Testing a trial state with one node for a well between two plateaus

(a) A particle on the line has H = −d²/dx² + V with V = −9 tanh⁴x + tanh³x + 60 tanh²x (ħ²/2m = 1). E₀ < E₁ < … are its levels. Put t = tanh x ∈ (−1, 1), so that t′ = 1 − t² and V = −9t⁴ + t³ + 60t², which tends to 50 on the left and 52 on the right. The state ψ = (1/6 + t)φ with φ = sech⁷x has as many nodes as the eigenfunction of E₁, and mean energy C. Prove or refute the claim E₁ ≤ C.
(b) A particle on the line has H = −d²/dx² + V with V = −9 tanh⁴x + 9 tanh³x + 60 tanh²x (ħ²/2m = 1). Put t = tanh x ∈ (−1, 1), so that t′ = 1 − t² and V = −9t⁴ + 9t³ + 60t², which tends to 42 on the left and 60 on the right. The rest is as in (a).

Bounds are rounded outwards (lower ones down, upper ones up), and C is rounded towards E₁. Gaps and percentages come from the rounded numbers as printed.

(a) The variational principle covers the trial state only if it is orthogonal to the exact lowest state. Here ψ′/φ = −8t² − 7t/6 + 1. Averaging over the normalized φ², (n + 14)⟨tⁿ⁺¹⟩ = n⟨tⁿ⁻¹⟩, so ⟨t⟩ = 0, ⟨t²⟩ = 1/15, ⟨t³⟩ = 0, ⟨t⁴⟩ = 1/85, ⟨t⁵⟩ = 0 and ⟨t⁶⟩ = 1/323. Then
  norm = ⟨t² + t/3 + 1/36⟩ = 1/15 + 1/36 = 17/180
  kinetic = ⟨64t⁴ + 56t³/3 − 527t²/36 − 7t/3 + 1⟩ = 64/85 − 527/540 + 1 = 7133/9180
  potential = ⟨−9t⁶ − 2t⁵ + 721t⁴/12 + 721t³/36 + 5t²/3⟩ = −9/323 + 721/1020 + 1/9 = 45937/58140
so C = (7133/9180 + 45937/58140)/(17/180) < 16.594.

The Rosen–Morse potential V₀ = 460t²/9 + 10t/9 has levels eₙ = 460/9 − (20/3 − n)² − (25/81)/(20/3 − n)² while 20/3 − n > √5/3, and a continuum from 50. Since
  V − V₀ + 2/9 = −9t⁴ + t³ + 80t²/9 − 10t/9 + 2/9 = (1 − t)[(t + 1)[9(t − 1/18)² + 1/12] + 1/9] ≥ 0
min–max gives E₁ ≥ 49394/2601 − 2/9 = 5424/289. That exceeds C, so the claim is false.

A second Ritz value is always an upper bound. Take φ = sech⁶x and the orthogonal χ = tφ. Matrix elements are taken as (g, Hh) = ∫(g′h′ + Vgh). Averaging over the normalized φ², (n + 12)⟨tⁿ⁺¹⟩ = n⟨tⁿ⁻¹⟩, so ⟨t⟩ = 0, ⟨t²⟩ = 1/13, ⟨t³⟩ = 0, ⟨t⁴⟩ = 1/65, ⟨t⁵⟩ = 0 and ⟨t⁶⟩ = 1/221. Then
  (φ, Hφ) = ⟨−9t⁴ + t³ + 96t²⟩ = −9/65 + 96/13 = 471/65
  (φ, Hχ) = ⟨−9t⁵ + t⁴ + 102t³ − 6t⟩ = 1/65
  (χ, Hχ) = ⟨−9t⁶ + t⁵ + 109t⁴ − 14t² + 1⟩ = −9/221 + 109/65 − 14/13 + 1 = 1723/1105
  ‖χ‖² = ⟨t²⟩ = 1/13
The Ritz values solve (E − 471/65)(E − 1723/85) = 1/325, so E₀ ≤ 15203/1105 − √((7196/1105)² + 1/325) < 7.246 and E₁ ≤ 15203/1105 + √((7196/1105)² + 1/325) < 20.271.

So 18.768 ≤ E₁ ≤ 20.271, a gap of 11% of the spacing E₁ − E₀ (13.1). Numerically (uncertified) E₁ ≈ 20.2668. On the same scale the lower bound misses it by 11%, and the upper by 0.032%.

(b) Here ψ′/φ = −8t² − 7t/6 + 1. Averaging over the normalized φ², (n + 14)⟨tⁿ⁺¹⟩ = n⟨tⁿ⁻¹⟩, so ⟨t⟩ = 0, ⟨t²⟩ = 1/15, ⟨t³⟩ = 0, ⟨t⁴⟩ = 1/85, ⟨t⁵⟩ = 0 and ⟨t⁶⟩ = 1/323. Then
  norm = ⟨t² + t/3 + 1/36⟩ = 1/15 + 1/36 = 17/180
  kinetic = ⟨64t⁴ + 56t³/3 − 527t²/36 − 7t/3 + 1⟩ = 64/85 − 527/540 + 1 = 7133/9180
  potential = ⟨−9t⁶ + 6t⁵ + 251t⁴/4 + 81t³/4 + 5t²/3⟩ = −9/323 + 251/340 + 1/9 = 47761/58140
so C = (7133/9180 + 47761/58140)/(17/180) < 16.93.

The Rosen–Morse potential V₀ = 195t²/4 + 13t/2 has levels eₙ = 195/4 − (13/2 − n)² − (169/16)/(13/2 − n)² while 13/2 − n > √13/2, and a continuum from 169/4. Since
  V − V₀ + 7/8 = −9t⁴ + 9t³ + 45t²/4 − 13t/2 + 7/8 = (t − 1/4)²[(t + 1)(27/2 − 9t) + 1/16] + t²/2 + 7/256 ≥ 0
min–max gives E₁ ≥ 8785/484 − 7/8 = 16723/968. That exceeds C, so the claim is false.

Take φ = e^(−x/2) sech⁶x and the orthogonal χ = (t + 1/12)φ. Averaging over the normalized φ², (n + 12)⟨tⁿ⁺¹⟩ = n⟨tⁿ⁻¹⟩ − ⟨tⁿ⟩, so ⟨t⟩ = −1/12, ⟨t²⟩ = 1/12, ⟨t³⟩ = −1/56, ⟨t⁴⟩ = 1/56, ⟨t⁵⟩ = −5/896 and ⟨t⁶⟩ = 5/896. Then
  (φ, Hφ) = ⟨−9t⁴ + 9t³ + 96t² + 6t + 1/4⟩ = −9/56 − 9/56 + 8 − 1/2 + 1/4 = 52/7
  (φ, Hχ) = ⟨−9t⁵ + 33t⁴/4 + 411t³/4 + 29t²/2 − 21t/4 − 23/48⟩ = 45/896 + 33/224 − 411/224 + 29/24 + 7/16 − 23/48 = −1265/2688
  (χ, Hχ) = ⟨−9t⁶ + 15t⁵/2 + 1767t⁴/16 + 385t³/16 − 12t² − 23t/12 + 529/576⟩ = −45/896 − 75/1792 + 1767/896 − 55/128 − 1 + 23/144 + 529/576 = 2739/1792
  ‖χ‖² = ⟨t² + t/6 + 1/144⟩ = 1/12 − 1/72 + 1/144 = 11/144
The Ritz values solve (E − 52/7)(E − 2241/112) = 145475/50176, so E₀ ≤ 439/32 − √((1409/224)² + 145475/50176) < 7.21 and E₁ ≤ 439/32 + √((1409/224)² + 145475/50176) < 20.24.

So 17.27 ≤ E₁ ≤ 20.24, a gap of 23% of the spacing E₁ − E₀ (13.0). Numerically (uncertified) E₁ ≈ 20.135. On the same scale the lower bound misses it by 22%, and the upper by 0.81%.